An electron in a fourfold-symmetric island with 13 facets

In nm, the crystal is cut out by z ≥ 0, x + y ≤ 4, x + z ≤ 6 and 2x + z ≤ 9, with their images under x → −x, y → −y and x ↔ y. Bound the lowest eigenvalue λ of the continuum −∇² with hard walls, and the confinement energy 38.1λ/m meV for an effective mass of m = 0.13 electron masses.

Bounds are rounded outwards (lower ones down, upper ones up). Gaps, percentages and energies in meV come from the printed bounds.

facet | copies | corners | area | distance from (0, 0, 5/2) | copies×area/distance
z = 0 | 1 | (0, −4, 0), (4, 0, 0), (0, 4, 0), (−4, 0, 0) | 32 | 5/2 | 64/5
x + y = 4 | 4 | (4, 0, 1), (4, 0, 0), (0, 4, 0), (0, 4, 1), (1, 3, 3), (2, 2, 4), (3, 1, 3) | 11√2 | 2√2 | 22
x + z = 6 | 4 | (3, −1, 3), (3, 1, 3), (2, 2, 4), (0, 0, 6), (2, −2, 4) | 7√2 | 7√2/4 | 16
2x + z = 9 | 4 | (4, 0, 1), (3, 1, 3), (3, −1, 3) | √5 | 13√5/10 | 40/13

The volume is 80/3 + 176/3 + 98/3 + 26/3 = 380/3, and a ball of that volume has a lower level (Faber–Krahn), so λ ≥ 1.016. A trial state that is constant on scaled copies of the surface gives λ ≤ π²Σ(area/distance)/(3×volume) ≈ π²×53.877/(3×126.67), at most 1.400.

The section at height z has the area S = 32 for 0 ≤ z ≤ 1, 31 + 2z − z² for 1 ≤ z ≤ 3, 16 + 16z − 4z² for 3 ≤ z ≤ 4 and 144 − 48z + 4z² for 4 ≤ z ≤ 6. By Faber–Krahn in the plane it costs at least V = (2.4048255…)²π/S, so the lowest level of −f″ + Vf is a lower bound. With each slab's least V, integrate −f″ + Vf = 1.01f downwards from f(6) = 0:

down to z | largest S | V ≥ | −f′/f
5.6 | 0.6400 | 28.3 | 5.39
5.2 | 2.560 | 7.09 | 2.73
4.8 | 5.760 | 3.15 | 1.77
4.4 | 10.24 | 1.77 | 1.23
4 | 16.00 | 1.13 | 0.856
3.6 | 21.76 | 0.834 | 0.584
3.2 | 26.24 | 0.692 | 0.367
2.8 | 28.76 | 0.631 | 0.185
2.4 | 30.04 | 0.604 | 0.017
2 | 31.00 | 0.586 | −0.155
1.6 | 31.64 | 0.574 | −0.356
1.2 | 31.96 | 0.568 | −0.629
0.8 | 32.00 | 0.567 | −1.09
0.4 | 32.00 | 0.567 | −2.31
0 | 32.00 | 0.567 | −45

With no node, λ ≥ 1.01. Among states even under x → −x and y → −y, Liu's Crouzeix–Raviart bound (10876 faces) puts the first two levels above 1.04 and 2.1. Given the second, Lehmann–Goerisch turns each Ritz upper bound into a lower one, here with polynomials on 52 tetrahedra:

degree | functions | lower | upper | gap/upper | time
2 | 66 | 1.108 | 1.164 | 4.8% | 10 ms
3 | 226 | 1.1366 | 1.1384 | 0.16% | 30 ms
4 | 540 | 1.13746 | 1.13769 | 0.020% | 60 ms
6 | 1838 | 1.137579 | 1.137609 | 0.0026% | 0.3 s

With 1.137579 ≤ λ ≤ 1.137609, the energy is 333.398 to 333.407 meV, of which Faber–Krahn proves 89% and the slices 89%. The lowest level that is odd under x → −x lies in [2.1685, 2.1701], by the same method, so it is 302.13 to 302.61 meV higher.